The 1sσ level of ClNa²⁷⁺ at R = 0.05 bohr

An electron in ℝ³ has H = −½Δ − 17/r_A − 11/r_B in atomic units, with A and B fixed 0.05 apart. In ξ = (r_A+r_B)/0.05 and η = (r_B−r_A)/0.05, 1sσ has axial angular momentum m = 0, no node in ξ and no node in η. We enclose the 1sσ eigenvalue E.

Bounds are rounded outwards (lower ones down, upper ones up). Gaps and percentages come from the printed numbers, unless stated otherwise.

At R = 0 the level is the 1s state of charge 28, at −392. At large R, 1sσ becomes A's n = 1 parabolic state with n₁ = 0, n₂ = 0, at −289/2.

With E = −800p², 2r_Ar_B(H−E) splits into
X = −∂(ξ²−1)∂ + p²(ξ²−1) − 1.4ξ on ξ > 1 and Y = −∂(1−η²)∂ + p²(1−η²) − 0.3η on |η| < 1.
Let α be X's lowest eigenvalue, and β Y's lowest. Both grow with p, and they cancel at the p of 1sσ. So any p and λ with α ≥ λ ≥ −β prove E ≥ −800p², and the reverse inequalities prove the reverse.

For a lower bound take p = 0.635 and λ = −0.24, and put ν = 1.4/2p = 140/127 and x = 1.27(ξ−1). Expand in Laguerre functions, f = e^(−x/2) Σ cₖLₖ(x). X is the diagonal 2.54(k+1/2) − ν(ν−1) − 1.4, plus D†D with D = x d/dx + x/2 − 13/127. D†D is a sum of squares that link neighbouring k. Dropping the squares that reach k ≥ 2 can only lower X + 0.24. It leaves a diagonal tail ≥ 5.07 and this form, exact in the proof and rounded here:
−0.002840c₀² + 2.537c₁² + (0.1024c₀ + c₁)².
Gaussian elimination, here and below on the exact form, gives the pivots 0.00764 (c₀), 2.17 (c₁). Each negative one counts an eigenvalue under λ, and with no negative pivot, α ≥ −0.24.

On series Σ (2l+1)uₗPₗ(η) of Legendre polynomials, Y − 0.24 has the form Σ [(2l+1)(l²+l−0.54)uₗ² + 0.3(l+1)(uₗ−uₗ₊₁)² + 0.403225(l+1)(l+2)(uₗ−uₗ₊₂)²/(2l+3)]. Dropping the squares that reach l ≥ 4 leaves a tail ≥ 19.46 and this symmetric 4×4 band matrix:
l | diagonal | to l+1 | to l+2 | pivot
0 | 0.02882 | −0.3 | −0.2688 | 0.0288
1 | 5.764 | −0.6 | −0.4839 | 2.64
2 | 29.07 | −0.9 | – | 22.2
3 | 81.60 | – | – | 81.4
With no negative pivot, β ≥ 0.24 and E ≥ −800(0.635)² ≥ −322.6.

For an upper bound keep every square, but set the coefficients with k ≥ 2 or l ≥ 4 to zero, which can only raise α and β. At p = 0.63, λ = −0.25 and ν = 10/9, X + 0.25 gives
−0.01346c₀² + 2.507c₁² + (0.1111c₀ + c₁)² + (−0.8889c₁)²,
which is about −0.0011 at (c₀, c₁) = (1, 0), so α < −0.25. Y − 0.25 gives Σ [(2l+1)(l²+l−0.55)uₗ² + 0.3(l+1)(uₗ−uₗ₊₁)² + 0.3969(l+1)(l+2)(uₗ−uₗ₊₂)²/(2l+3)], which is about −0.14 at (u₀, u₁, u₂, u₃) = (16, 1, 0, 0). So β < 0.25 and E < −317.5.

Keeping N Laguerre and L Legendre terms, and tuning p, gives these bounds on E. The spreads are the distances between the two bounds on α, and on β, at the true p.
N | L | α spread | β spread | lower | upper | gap/(−E) | time
0 | 0 | – | – | −508 | none | – | 5 ms
2 | 2 | 0.0006 | 0.3 | −398 | −318 | 25% | 6 ms
2 | 4 | 0.0006 | 7×10⁻⁵ | −319.41 | −319.25 | 0.050% | 6 ms
3 | 6 | 7×10⁻⁵ | 2×10⁻⁹ | −319.307 | −319.291 | 0.0050% | 6 ms
4 | 6 | 1×10⁻⁵ | 2×10⁻⁹ | −319.2982 | −319.2955 | 0.00085% | 7 ms
5 | 6 | 3×10⁻⁶ | 2×10⁻⁹ | −319.29685 | −319.29627 | 0.00018% | 6 ms
6 | 6 | 7×10⁻⁷ | 2×10⁻⁹ | −319.29658 | −319.29643 | 4.7×10⁻⁵% | 6 ms
8 | 6 | 6×10⁻⁸ | 2×10⁻⁹ | −319.296493 | −319.296480 | 4.1×10⁻⁶% | 6 ms
The first row, with no squares, solves 2p + 0.7/p − 0.49/p² = 1.7. With long cuts but one whole group of squares omitted, the bound is −397 without p²(1−η²) (24% too low), −387 without 0.3(1−η) (21% too low) and −321.1 without D†D (0.56% too low).

Uncertified, the eigenfunctions of X and Y for 1sσ have ⟨ξ⟩ = 1.835, ⟨ξ²⟩ = 4.049, ⟨η⟩ = 0.108 and ⟨η²⟩ = 0.349. So ⟨1/r_A⟩ = 40(1.835 + 0.108)/(4.049 − 0.349) = 21.0, ⟨1/r_B⟩ = 40(1.835 − 0.108)/(4.049 − 0.349) = 18.7. Their unrounded values give ⟨−½Δ⟩ = 243 and, by the virial theorem, dE/dR = 1525.

Changing the number of ξ nodes from 0, cuts that reach a gap of 0.01% before rounding give:
level | ξ, η nodes | p | N | L | E
1sσ | 0, 0 | 0.63 | 3 | 4 | [−319.33, −319.29]
2sσ | 1, 0 | 0.33 | 5 | 4 | [−88.181, −88.176]
3sσ | 2, 0 | 0.23 | 9 | 3 | [−40.571, −40.568]
4sσ | 3, 0 | 0.17 | 21 | 3 | [−23.224, −23.223]
5sσ | 4, 0 | 0.14 | 41 | 3 | [−15.022, −15.020]
Written as −784/(2(n−δ)²), their midpoints have the quantum defects δ ≈ −0.108, −0.108, −0.108, −0.108 and −0.109.